Delsarte–Yudin and Cohn–Woo three-point bounds for 39 particles on the sphere S⁵ with the Coulomb repulsion 1/r

N = 39 classical particles lie on the unit sphere in ℝ⁶, and r is the chord between two. The energy E sums 1/r over all 741 pairs, and E₀ is its minimum.

Bounds are rounded outwards (lower ones down, upper ones up). The percentages that pairs and triples leave or close come from the printed bounds, and shares of the slack are rounded so that they add up.

With t = x·y = 1 − r²/2, a pair has f(t) = 1/(2 − 2t)^(1/2). The zonal polynomials of S⁵ are P₁ = t, P₂ = (6t² − 1)/5, P₃ = (8t³ − 3t)/5, P₄ = (80t⁴ − 48t² + 3)/35, P₅ = (24t⁵ − 20t³ + 3t)/7, … By the addition theorem, each structure factor S_k = 1 + (2/39) Σ_pairs P_k(t) is a sum of squares. For h = Σ c_k P_k,
E = 760.5 c₀ − 19.5 h(1) + Σ_pairs (f − h) + 19.5 Σ_(k≥1) c_k S_k,
so E₀ ≥ 760.5 c₀ − 19.5 h(1) if h ≤ f and c₁, c₂, … ≥ 0.

Where should h touch f? The uniform moments are ⟨t^j⟩ = 0, 1/6, 0, 1/16, 0, … If S₁ to S_m vanished, a particle's 38 partners would have Σ t^j = 39⟨t^j⟩ − 1 = −1, 11/2, −1, 23/16, −1, … up to j = m. Rule m, the Gauss or Radau quadrature for these sums, puts w partners at each root t of a polynomial. As f's derivatives are nonnegative, its Hermite interpolant there is an h ≤ f. Each has c_k ≥ 0, and proves E₀ ≥ 19.5 Σ w f. The last column is the rule's own 1 + Σ w P_(m+1)(t), which no real configuration can make negative. All entries are calculated from the unrounded t and w.
m | polynomial | t (w) | f(t) | lower bound | S_(m+1)
1 | 38t + 1 | −1/38 (38) | 0.6980 | 517.2 | −6.6
2 | (t + 1)(74t − 9) | −1 (5.01), 0.122 (32.99) | 0.5000, 0.7545 | 534.1 | −6.3
3 | 64t² + 10t − 9 | −0.461 (16.43), 0.305 (21.57) | 0.5850, 0.8481 | 544.15 | −1.2
4 | (t + 1)(72t² + 2t − 9) | −1 (0.85), −0.368 (18.05), 0.340 (19.09) | 0.5000, 0.6046, 0.8703 | 545.227 | 0.39
At m = 5, 32t³ + 40t² − 2t − 5 has a root outside (−1, 1). Rule 4 has S₆ = 3.8, S₇ = −0.059, S₈ = 0.70, S₉ = 0.25, S₁₀ = 2.2. Imposing S_k ≥ 0 up to k = 18 gives 545.231.

For an explicit h of degree 4, round the nodes to −1, −0.35, −0.35, 0.35, 0.35 (doubled where h is tangent). Calculated unrounded and shown to 6 decimals, f's divided differences are
order 0: 0.5, 0.608581, 0.608581, 0.877058, 0.877058
order 1: 0.167047, 0.2254, 0.383539, 0.67466
order 2: 0.089774, 0.225913, 0.415887
order 3: 0.100843, 0.271392
order 4: 0.126332
h = 0.5 + 0.167047(t + 1) + 0.089774(t + 1)(t + 0.35) + 0.100843(t + 1)(t + 0.35)² + 0.126332(t + 1)(t + 0.35)²(t − 0.35)
= 0.705405 + 0.350294t + 0.289948t² + 0.271392t³ + 0.126332t⁴
= 0.761625 + 0.452066 P₁ + 0.30479 P₂ + 0.16962 P₃ + 0.05527 P₄.
Here f − h = (t + 1)(t + 0.35)²(t − 0.35)² f⁽⁵⁾(ξ)/120 ≥ 0, h(1) = 1.743371 and E₀ ≥ 545.22.

Could real particles follow rule 4? Call its shells A, B, C. The polynomials ℓ_a = Σ ℓ_ak P_k that are 1 on shell a and 0 on the others are 0.0492 + 0.0328 P₁ + 0.9836 P₂, 0.3873 − 1.4752 P₁ − 1.8625 P₂, 0.5636 + 1.4424 P₁ + 0.8788 P₂. Sums of their products would be uniform averages, so a pair in shell c, at t, would carry 39 Σ ℓ_ak ℓ_bk P_k(t)/n_k − ℓ_a(1)δ_bc − ℓ_b(1)δ_ac triangles with the other sides a and b, where n_k = 1, 6, 20 counts harmonics. The table uses the unrounded t and ℓ, and takes each triangle on one of its sides.
ab on c | Gram determinant | count
AA on A | −4 | −0.157
AB on A | −1.871 | 0.435
AC on A | −0.436 | −0.426
BB on A | −0.541 | −1.533
BC on A | −0.001 | 19.151
CC on A | −0.462 | 0.369
BB on B | 0.495 | 6.293
BC on B | 0.706 | 10.833
CC on B | 0.549 | 7.357
CC on C | 0.732 | 11.122
The count is negative for AA on A, AC on A and BB on A. The count is positive, although a negative determinant forbids the triangle, for AB on A, BC on A and CC on A.

For three distinct particles x, y, z let u = x·y, v = x·z, p = y·z − uv and q = (1 − u²)(1 − v²). The zonal polynomials of the azimuths about x become Q₀ = 1, Q₁ = p, Q₂ = (5p² − q)/4, Q₃ = (7p³ − 3pq)/4, Q₄ = (21p⁴ − 14p²q + q²)/8, Q₅ = (33p⁵ − 30p³q + 5pq²)/8, … Averaged over triples, M_k[i, j] = 37⟨u^i v^j Q_k⟩ + ⟨u^(i+j) (1 − u²)^k⟩ is positive semidefinite, by the same addition theorem, and the Gram determinant requires q ≥ p². A semidefinite program adds this up to total degree D, and interval arithmetic verifies its bound.
D | moments | nearest shells t (w) with w > 0.06, uncertified | lower bound | seconds
8 | 40 | −1 (0.4), −0.93 (0.6), −0.36 (18), 0.34 (18.2), 0.39 (0.8) | 545.266 | 0.2
10 | 66 | −1 (0.7), −0.86 (0.4), −0.37 (15.8), −0.25 (2.4), 0.34 (18.8) | 545.309 | 0.9
12 | 101 | …, −0.68 (0.7), −0.4 (6.9), −0.33 (10.8), 0.18 (0.6), 0.35 (18.3) | 545.330 | 2.2
14 | 146 | …, −0.63 (0.9), −0.35 (17.2), −0.12 (0.3), 0.19 (0.9), 0.35 (18) | 545.344 | 3.8
16 | 203 | …, −0.39 (10), −0.3 (7), 0.06 (1.1), 0.35 (17.5), 0.42 (0.6) | 545.384 | 22

The best of 1000 numerical descents has, numerically, 9 kinds of site, with t from −0.995 to 0.470. Its verified energy gives 545.384 ≤ E₀ ≤ 545.627. Random positions average 575.07, so the correlation energy (the amount that the upper bound saves) is 29.44. Pairs alone leave 1.3% of the correlation energy. Triples close 8.8% of that at D = 8, 19.7% at D = 10, 25.0% at D = 12, 28.5% at D = 14 and 38.6% at D = 16, leaving 0.83%.

At D = 12 the gain over pairs (uncertified) falls to 27% without M₁, 47% without M₂ and 23% without M₃. It stays above 95% without any one of q ≥ p², M₀, M₄ and M₅. These tests don't cover the other constraints. At D = 16, S₁ to S₈ are 0, 0.00046, 0, 0.053, 0.49, 3.4, 0.19, 0.77 in the relaxed optimum (where 0 means under 10⁻⁴) and 1.4×10⁻⁶, 0.0012, 0.015, 0.11, 0.58, 3.1, 0.38, 0.73 in the trial. On the trial, the certificate's slack comes from penalized triangles (38%), M₃ (22%), M₂ (13%), M₁ (9%), M₇ (9%), M₀ (7%) and smaller terms (2%). No pair's slack can exceed the gap, so interval bounds on it show that a ground state has every r ≥ 0.32.